TM gap above band 3 of a hexagonal photonic crystal of round rods, with plane group p3

Light in the plane of an infinite crystal obeys −∇²E = (2πν)² εE, for the field perpendicular to the plane, where ν is 1 over the vacuum wavelength. The cell is spanned by two unit vectors 120° apart. With centres in fractional coordinates, ε = 12 in discs of radius 0.03 centred at (1/2, 0.15), (0.65, 1/2) and (0.85, 0.35); ε = 12 in discs of radius 0.06 centred at (0, 0.7), (0.3, 0.3) and (0.7, 0); and ε = 1 elsewhere. Bound max ν₃(k) and min ν₄(k) over the Brillouin zone.

Bounds, including that on |k|, are rounded outwards (lower ones down, upper ones up). So are the percentages that bound gap/midgap, which come from the printed bounds on ν.

Wave vectors are listed in the reciprocal basis, so exp(2πi G·r) is periodic for integers G = (h, j), and |G|² = (4/3)[h² + hj + j²]. The discs fill f = 3×π×0.03²/(√3/2) ≈ 0.009795 and 3×π×0.06²/(√3/2) ≈ 0.03918 of the cell. So ε has mean 1.539 and Fourier coefficients 11 × Σ f F S, where F = 2J₁(x)/x at x = 2π|G| × radius, and S is the mean of exp(−2πi G·r) over the centres. These are the first few, with each entry calculated from unrounded values:

G | G² | x | F | S | coefficient
(1, 0) | 4/3 | 0.22, 0.44 | 0.994, 0.976 | −0.333 + 0.539i, 0.127 | 0.018 + 0.058i
(1, 1) | 4 | 0.38, 0.75 | 0.982, 0.931 | 0.103 − 0.317i, −0.476 + 0.830i | −0.180 + 0.299i
(2, 0) | 16/3 | 0.44, 0.87 | 0.976, 0.908 | 0.127, −0.206 | −0.067
(1, 2) | 28/3 | 0.58, 1.15 | 0.959, 0.843 | −0.410 + 0.690i, −0.103 + 0.317i | −0.080 + 0.186i
(2, 1) | 28/3 | 0.58, 1.15 | 0.959, 0.843 | 0.616 − 0.056i, −0.103 + 0.317i | 0.026 + 0.109i
(3, 0) | 12 | 0.65, 1.31 | 0.948, 0.801 | −0.333 + 0.206i, 0.873 | 0.267 + 0.021i
(2, 2) | 16 | 0.75, 1.51 | 0.931, 0.741 | −0.476 − 0.830i, −0.436 − 0.709i | −0.187 − 0.310i

Write [g] for a function's matrix in the kept plane waves. Ritz's method, with [ε], gives upper bounds. By Cauchy–Schwarz, multiplication by a positive g is at least the operator that is [1/g]⁻¹ on those waves and 0 on the rest. Apply that to g = c − ε, with a constant c > 12. The omitted waves then decouple and see ε = c. So replacing [ε] by c − [1/g]⁻¹ gives lower bounds, so long as each omitted wave has |k + G|² ≥ cν².

Symmetry and time reversal leave 1/6 of the zone, a triangle with corners Γ = (0, 0), K′ = (2/3, −1/3) and K = (1/3, 1/3). There |k| ≤ 0.667, so c = (least omitted |G| − 0.667)²/1², rounded down, serves up to ν = 1. Where a coarse search puts the edges:

waves | next G² | c | ν₃ at Γ | ν₄ at M = (1/2, 0) | time
13 | 16/3 | 2.69 | ≤ 0.768, no lower bound | ≤ 0.910, no lower bound | 5 ms
43 | 52/3 | 12.2 | [0.488, 0.716] | [0.537, 0.895] | 15 ms
121 | 48 | 39.2 | [0.677, 0.696] | [0.854, 0.882] | 85 ms
349 | 388/3 | 114 | [0.6897, 0.6931] | [0.8724, 0.8765] | 1.2 s

With 349 waves, the symmetry points and corners have:

k | vacuum ν² | ν₃ | ν₄
Γ | 0, 4/3 (×6) | [0.689, 0.694] | [0.926, 0.932]
M = (1/2, 0) | 1/3 (×2), 1 (×2) | [0.652, 0.656] | [0.872, 0.877]
K′ | 4/9 (×3), 16/9 (×3) | [0.526, 0.529] | [0.900, 0.905]

The quadratic form is convex in k. So on a triangle, the top Ritz value in the centre's three lowest states is greatest at a corner, and bounds ν₃ from above. Five triangles give ν₃ ≤ 0.7313:

corners | its ν there
Γ, (1/3, −1/6), (1/6, 1/6) | 0.7313, 0.6805, 0.6805
(1/6, 1/6), (1/3, −1/6), (1/3, 1/12) | 0.6647, 0.6962, 0.6559
(1/6, 1/6), (1/3, 1/12), K | 0.6508, 0.6620, 0.5404
(1/3, −1/6), (1/2, 0), K | 0.7227, 0.6622, 0.6189
(1/3, −1/6), K′, (1/2, 0) | 0.6575, 0.5445, 0.6941

For ν₄, take the lower-bound form, replace it by its tangent in k at the centre, and add a large penalty, of rank three, on its own three lowest states there. The least eigenvalue is then at most ν₄², and concave in k, so it's least at a corner. Five triangles give ν₄ ≥ 0.8284:

corners | its ν there
Γ, (1/3, −1/6), (1/6, 1/6) | 0.9084, 0.8646, 0.8639
(1/6, 1/6), (1/3, −1/6), (1/3, 1/12) | 0.8772, 0.8578, 0.8742
(1/6, 1/6), (1/3, 1/12), K | 0.8843, 0.8720, 0.8862
(1/3, −1/6), (1/2, 0), K | 0.8284, 0.8646, 0.8432
(1/3, −1/6), K′, (1/2, 0) | 0.8782, 0.8860, 0.8367

Now bisect the worst cell repeatedly, each half keeping its parent's bound if that is better.

triangles | max ν₃ ≤ | min ν₄ ≥ | gap/midgap ≥ | time
1 + 1 | 0.8149 | 0.7784 | not proved | 0.4 s
5 + 5 | 0.7313 | 0.8284 | 12.4% | 2.6 s
20 + 20 | 0.6934 | 0.8639 | 21.8% | 10 s
80 + 80 | 0.6931 | 0.8724 | 22.9% | 42 s

So 0.6931 < ν < 0.8724 has no TM mode. Conversely ν₃ ≥ 0.6897 at Γ and ν₄ ≤ 0.8765 at M = (1/2, 0), which encloses both edges and limits the ratio to 23.9%. Before rounding, the cutoff's uncertainty in those two levels makes up nearly all of the enclosures' combined width. Those two Ritz states hold 77% and 41% of their electric energy where ε = 12.

TE modes fill this gap: band 2 runs from below 0.558 at M = (1/2, 0) to above 0.999 at Γ.

With 151 waves and other sizes:

radius | max ν₃ | min ν₄
0.015, 0.045 | [0.781, 0.815] | [0.952, 0.968]
0.025, 0.055 | [0.707, 0.730] | [0.885, 0.917]
0.035, 0.065 | [0.645, 0.663] | [0.808, 0.841]
0.045, 0.075 | [0.593, 0.609] | [0.737, 0.764]

Raising ε anywhere lowers every frequency, so 0.73 < ν < 0.808 stays free of TM modes even if each radius errs independently by up to 0.005.